Sums of squares for the gap of a qubit chain with a matrix-product ground state

On an infinite chain with the states |0⟩, |1⟩, Ω has amplitudes ⋯A(s₁)A(s₂)⋯, where
A(0) = [[1,−2], [1,−1]]
A(1) = [[0,1], [0,−2]]
In H = Σhᵢ, each h projects 3 adjacent sites on the kernel of their density matrix in Ω. Bound the bulk gap Δ.

All bounds are rounded outwards (lower ones down, upper ones up). The percentage width comes from the printed bounds, as does the percentage after “at least”, which is rounded down.

The entries of A(s₁)A(s₂)A(s₃) give the 3-site states that occur in Ω:
(1,1): −|000⟩ + 5|010⟩ − 2|110⟩
(1,2): 2|000⟩ − |001⟩ − 5|010⟩ − 10|011⟩ − |100⟩ + 3|101⟩ + 2|110⟩ + 4|111⟩
(2,1): −|000⟩ + 3|010⟩ + 4|110⟩
(2,2): |000⟩ + 2|001⟩ − 3|010⟩ − 6|011⟩ + 2|100⟩ − 6|101⟩ − 4|110⟩ − 8|111⟩
They span 4 of 8 dimensions. Products of length 2 span all 2×2 matrices and 3 sites have exactly 4 zero-energy states. So on any longer stretch those differ only by their end indices, and Ω is the infinite chain's only one. The range of h is the orthogonal complement, spanned by these vectors:
|001⟩ − |100⟩
|001⟩ − |101⟩ + |111⟩
2|001⟩ + |100⟩ + |101⟩
13|000⟩ + 3|010⟩ + |011⟩ − |101⟩ + |110⟩

The transfer map E(X) = ΣA(s)XA(s)ᵀ is [[1,−2,−2,5], [1,−1,−2,0], [1,−2,−1,0], [1,−1,−1,5]] on X₁₁,X₁₂,X₂₁,X₂₂. From (x + 1)(x − 1)(x² − 4x − 10) = 0 its top eigenvalue is λ = 2 + √14, with left eigenvector L = [[1,−1], [−1,6.742]] and right R = [[1,0.1144], [0.1144,1.040]]. The next in modulus is −1.74, so the correlation length is 0.838.

One site has density matrix [[0.256,0.168], [0.168,0.744]]. A single mode Σₓe^(ikx)(Oₓ − ⟨O⟩)Ω is orthogonal to Ω, so Δ is at most its energy f/S, where f and S are the Fourier sums over all x of ⟨O₀†HOₓ⟩ and of the connected Cₓ = ⟨O₀†Oₓ⟩. Cₓ and S come from unrounded values. Leaving out each O that repeats a bound:
O | ⟨O⟩ | C₀, C₁, C₂ | f | k | S | Δ ≤
|0⟩⟨0| | 0.256 | 0.190, −0.0352, 0.0107 | 0.2002 + 0.05563 cos k − 0.001364 cos 2k | π | 0.2915 | 0.492
|0⟩⟨1| | 0.168 | 0.716, 0.0744, 0.0658 | 1.075 + 0.5847 cos k − 0.01228 cos 2k | π | 0.7559 | 0.633
|1⟩⟨0| | 0.168 | 0.228, 0.0744, 0.0658 | 0.3178 + 0.3063 cos k + 0.1472 cos 2k | π | 0.2680 | 0.593
Optimizing a plane wave of one tensor B that replaces the A's on 1, 2, 3, 4, 5, 6 sites (4, 8, 16, 32, 64, 128 parameters, 0.1 s) gives Δ ≤ 0.43255, 0.431661, 0.431635, 0.431635, 0.431635, 0.431635 at k = π.

A short certificate, checked exactly, is M = 0.5{h₁,h₂} + 0.5{h₂,h₃} + {h₁,h₃} + 0.2h₁ + 0.3h₂ + 0.2h₃ ≥ 0, with h² = h. The anticommutators have total weight 1 at each distance up to 2, as in H², and farther terms commute and have products ≥ 0. So the translates of M add up to at most H² − 0.3H, and Δ ≥ 0.3.

Lower bounds. Let εₘ be the least nonzero level of m consecutive terms with open ends. Terms more than 2 apart commute, so their products are ≥ 0, and ‖h‖ ≤ 1. Squaring the block and adding its translates, as Knabe did, then gives Δ ≥ (mεₘ − 2²)/(m − 2), which no length below makes positive. More flexibly, a semidefinite program makes Σᵢⱼhᵢhⱼ/(m − |i − j|) − γΣhᵢ/m + Y⊗1 − 1⊗Y ≥ 0 on the block, where Y acts on the excited states of m − 1 terms, within each class of strings that they connect. Over all translates Y cancels and only distant products are missing, so H² ≥ γH and Δ ≥ γ.
m | largest matrix | εₘ ≥ | unknowns in Y | γ | seconds
3 | 32 | 0.5558 | 78 | 0.4282 | 0.03
4 | 64 | 0.5153 | 406 | 0.431578 | 0.1
5 | 128 | 0.4925 | 1830 | 0.431631 | 2
6 | 256 | 0.4778 | – | not run | 0.04
7 | 512 | 0.4679 | – | not run | 0.2

What mattered at m = 5. Each version of that inequality is limited by a worst block state (uncertified), whose products at distance 0, 1, … add up to about the best γ, in units of its energy. With Y = 0 it has 11, 24, 30, 24, 11% of its energy on successive terms, whereas Y forces equal shares.
version | products by distance | γ
Y = 0 | 1.000, −0.573, −0.081, 0.002, ≈0 | 0.348
no products beyond distance 2 | 1.000, −0.508, −0.063 | 0.4294
full | 1.000, −0.507, −0.063, 0.002, ≈0 | 0.431631

So 0.431631 ≤ Δ ≤ 0.431635, a width of under 0.001% of the upper bound. The level ε₇ exceeds Δ by at least 8.4%. A ring of 14 sites has gap 0.431634 (uncertified).